The hyperfine ground state of a copper complex with 23 nuclei

A spin 1/2, S₁, has H = Σ A S₁·I (model values, MHz) with 1 × ⁶³Cu (I = 3/2, A = 50), 4 × ¹⁴N (I = 1, A = 20), 4 × ³¹P (I = 1/2, A = 8), 8 × ¹⁴N (I = 1, A = 3), 2 × ¹⁴N (I = 1, A = −15) and 4 × ¹H (I = 1/2, A = −24). Bound the lowest energy E₀.

Bounds are rounded outwards (lower ones down, upper ones up), term by term in the sums for δ. Errors come from the printed bounds.

E₀ is at least the sum of the minima of H's parts, and for spins a ≤ b a dot product lies between −a(b+1) and ab. Nucleus by nucleus, E₀ ≥ −50×(1/2)×(3/2 + 1) − 4×20×(1/2)×(1 + 1) − 4×8×(1/2)×(1/2 + 1) − 8×3×(1/2)×(1 + 1) − 2×15×(1/2)×1 − 4×24×(1/2)×(1/2) = −229.5.

Call the groups' total spins S₂ to S₇. A star of bonds has no sign problem, so by Perron–Frobenius the ground state has each at its largest size, K = 3/2 for S₂, 4×1 = 4 for S₃, 4×1/2 = 2 for S₄, 8×1 = 8 for S₅, 2×1 = 2 for S₆ and 4×1/2 = 2 for S₇. Lieb–Mattis gives its total spin, S = |3/2 + 4 + 2 + 8 − 2 − 2 − 1/2| = 11. The collinear state gives E₀ ≤ −(1/2)×(50×3/2 + 20×4 + 8×2 + 3×8 + 15×2 + 24×2) = −136.5, and group by group E₀ ≥ −50×(1/2)×(3/2 + 1) − 20×(1/2)×(4 + 1) − 8×(1/2)×(2 + 1) − 3×(1/2)×(8 + 1) − 15×(1/2)×2 − 24×(1/2)×2 = −177.

Slice the couplings into nested layers, each with one coupling to a sum of spins S(…):
  30 S₁·S₂ ≥ −30×(1/2)×(3/2 + 1) = −37.5
  12 S₁·S(2,3) ≥ −12×(1/2)×(11/2 + 1) = −39
  5 S₁·S(2,3,4) ≥ −5×(1/2)×(15/2 + 1) = −21.25
  3 S₁·S(2,3,4,5) ≥ −3×(1/2)×(31/2 + 1) = −24.75
  −15 S₁·S₆ ≥ −15×(1/2)×2 = −15
  −24 S₁·S₇ ≥ −24×(1/2)×2 = −24
So E₀ ≥ −161.5.

The negative couplings give at least −39, and the positive ones can be treated better. For spin 1/2 and A > 0 the ground state has every group up and the central spin down, mixed with single flip-flops. Its energy is −ΣAK/2 − δ, where the secular equation reads δ = Σ A²K/(2ΣAK + 2δ − A). Here 2ΣAK = 390 and A²K = 50²×3/2 = 3750, 20²×4 = 1600, 8²×2 = 128, 3²×8 = 72. The right side falls with δ, so upper and lower bounds alternate, starting from half the largest A:
  δ ≤ 25 gives δ ≥ 3750/390 + 1600/420 + 128/432 + 72/437 ≥ 9.61 + 3.8 + 0.29 + 0.16 = 13.86
  δ ≥ 13.86 gives δ ≤ 3750/367.72 + 1600/397.72 + 128/409.72 + 72/414.72 ≤ 10.2 + 4.03 + 0.32 + 0.18 = 14.73
  δ ≤ 14.73 gives δ ≥ 3750/369.46 + 1600/399.46 + 128/411.46 + 72/416.46 ≥ 10.149 + 4.005 + 0.311 + 0.172 = 14.637
  δ ≥ 14.637 gives δ ≤ 3750/369.274 + 1600/399.274 + 128/411.274 + 72/416.274 ≤ 10.156 + 4.008 + 0.312 + 0.173 = 14.649
So E₀ ≥ −39 − (390/4 + 14.649) = −151.149.

From above, couple spins of sizes a and b to c (a ⊗ b → c), step by step. In a coupled state Sᵢ acts as gᵢS(X) (projection theorem), with g = 1 at first. Joining X to Y adds the energy G times the product S(X)·S(Y), where G = Σ A gᵢgⱼ over the bonds between them:
  Align S(1,6,7) to 9/2: g = 1/9 for spin 1/2 and 4/9 for spin 2, inner bonds −15×1 − 24×1 = −39.
  Align S(2,3,4) to 15/2: g = 1/5 for spin 3/2, 4/15 for spin 2 and 8/15 for spin 4.
  S(1,6,7) with S(2,3,4), 9/2 ⊗ 15/2 → 3: product (12 − 24.75 − 63.75)/2 = −38.25, G = 50×(1/9)×(1/5) + 20×(1/9)×(8/15) + 8×(1/9)×(4/15) = 38/15, energy −96.9; g scales by (24.75 − 38.25)/12 = −9/8 and 17/8.
  S(1,2,3,4,6,7) with S₅, 3 ⊗ 8 → 11: product (132 − 12 − 72)/2 = 24, G = 3×(−1/8) = −0.375, energy −9.
So E₀ ≤ −39 − 96.9 − 9 = −144.9, with S = 11.

Diagonalizing 2367 states certifies −149.63 ≤ E₀ ≤ −149.62 MHz. Measured from the upper end, and relative to the 13.12 that it gains below the collinear state, the errors are 609% for nuclei, 209% for groups, 91% for layers, 12% for δ and 36% for the coupled state. At total Sᶻ = 11, ⟨Sᶻ⟩ ≈ −0.419 for S₁, 1.341 for S₂, 3.747 for S₃, 1.942 for S₄, 7.937 for S₅, −1.783 for S₆ and −1.766 for S₇, which add up to it apart from rounding.